A Robin wall in a quadratic-plus-quartic potential

(a) A particle on x > 0, with ψ′(0) = (1/4)ψ(0), has H = −d²/dx² + V with V = x⁴/4 + 9x² (ħ²/2m = 1). Enclose its lowest energy E₀.
(b) As in (a), with V = x⁴/2 + 9x².

Bounds are rounded outwards (lower ones down, upper ones up). Gaps and percentages come from the rounded numbers as printed.

(a) The energy is ∫(ψ′² + Vψ²) + (1/4)ψ(0)². Completing the square with any W gives ∫((ψ′ + Wψ)² + Uψ²), with U = V + W′ − W², plus a boundary term. The boundary term is (W(0) + 1/4)ψ(0)², so W(0) = −1/4 gives E₀ ≥ inf U.

With W = ax − 1/4, inf U is largest near a = 3.26. For W = 13x/4 − 1/4, U = x⁴/4 + 9x² + 13/4 − (169x²/16 − 13x/8 + 1/16), and
  U − 51/16 = x⁴/4 − 25x²/16 + 13x/8 = x(x − 3/2)²(x/4 + 13/18) + x³/36 + x²/24 ≥ 0
so E₀ ≥ 51/16 > 3.187.

With W = −1/4 + ax + bx², inf U is largest near a = 3.47 and b = −0.380. For W = −1/4 + 139x/40 − 2x²/5, U = x⁴/4 + 9x² + 139/40 − 4x/5 − (4x⁴/25 − 139x³/50 + 19641x²/1600 − 139x/80 + 1/16), and
  U − 17/5 = (x − 7/12)²(9x²/100 + 4941x/1715 + 9/245) + 271x³/68600 + 143x²/7840 ≥ 0
so E₀ ≥ 17/5 = 3.4.

Upper bound. In this form of the energy a trial state needs no condition at 0. Take ψ = (1 + 4x)φ with φ = e^(−3x), so that ψ′/φ = 1 − 12x. Averaging over the normalized φ², ⟨xⁿ⁺¹⟩/⟨xⁿ⟩ = (n + 1)/6, so ⟨x⟩ = 1/6, ⟨x²⟩ = 1/18, ⟨x³⟩ = 1/36, ⟨x⁴⟩ = 1/54, ⟨x⁵⟩ = 5/324 and ⟨x⁶⟩ = 5/324. Then
  norm = ⟨16x² + 8x + 1⟩ = 8/9 + 4/3 + 1 = 29/9
  kinetic = ⟨144x² − 24x + 1⟩ = 8 − 4 + 1 = 5
  potential = ⟨4x⁶ + 2x⁵ + 577x⁴/4 + 72x³ + 9x²⟩ = 5/81 + 5/162 + 577/216 + 2 + 1/2 = 379/72
Also ψ(0)²/∫φ² = 6, so E₀ ≤ (5 + 379/72 + 3/2)/(29/9) = 847/232 < 3.651.

So 3.400 ≤ E₀ ≤ 3.651, a gap of 7.2% of the zero-point energy. Numerically (uncertified) E₀ ≈ 3.4850. On the same scale the lower bounds 3.187 and 3.400 miss it by 8.6% and 2.4%, and the upper by 4.8%.

(b) The boundary term is (W(0) + 1/4)ψ(0)², so W(0) = −1/4 gives E₀ ≥ inf U.

With W = ax − 1/4, inf U is largest near a = 3.33. For W = 53x/16 − 1/4, U = x⁴/2 + 9x² + 53/16 − (2809x²/256 − 53x/32 + 1/16), and
  U − 13/4 = x⁴/2 − 505x²/256 + 53x/32 = (1/2)x²(x − 1)² + x(x − 5/4)² + 7x²/256 + 3x/32 ≥ 0
so E₀ ≥ 13/4 = 3.25.

With W = −1/4 + ax + bx², inf U is largest near a = 3.49 and b = −0.358. For W = −1/4 + 7x/2 − 3x²/8, U = x⁴/2 + 9x² + 7/2 − 3x/4 − (9x⁴/64 − 21x³/8 + 199x²/16 − 7x/4 + 1/16), and
  U − 341/100 = 23x⁴/64 + 21x³/8 − 55x²/16 + x + 11/400 = x(x − 3/5)²(23x/64 + 489/160) + (161/1600)(x − 1/2)² + 3x/8000 + 3/1280 ≥ 0
so E₀ ≥ 341/100 = 3.41.

Upper bound. Take ψ = (1 + 4x)φ with φ = e^(−3x), so that ψ′/φ = 1 − 12x. Averaging over the normalized φ², ⟨xⁿ⁺¹⟩/⟨xⁿ⟩ = (n + 1)/6, so ⟨x⟩ = 1/6, ⟨x²⟩ = 1/18, ⟨x³⟩ = 1/36, ⟨x⁴⟩ = 1/54, ⟨x⁵⟩ = 5/324 and ⟨x⁶⟩ = 5/324. Then
  norm = ⟨16x² + 8x + 1⟩ = 8/9 + 4/3 + 1 = 29/9
  kinetic = ⟨144x² − 24x + 1⟩ = 8 − 4 + 1 = 5
  potential = ⟨8x⁶ + 4x⁵ + 289x⁴/2 + 72x³ + 9x²⟩ = 10/81 + 5/81 + 289/108 + 2 + 1/2 = 193/36
Also ψ(0)²/∫φ² = 6, so E₀ ≤ (5 + 193/36 + 3/2)/(29/9) = 427/116 < 3.682.

So 3.410 ≤ E₀ ≤ 3.682, a gap of 7.8% of the zero-point energy. Numerically (uncertified) E₀ ≈ 3.5074. On the same scale the lower bounds 3.250 and 3.410 miss it by 7.3% and 2.8%, and the upper by 5.0%.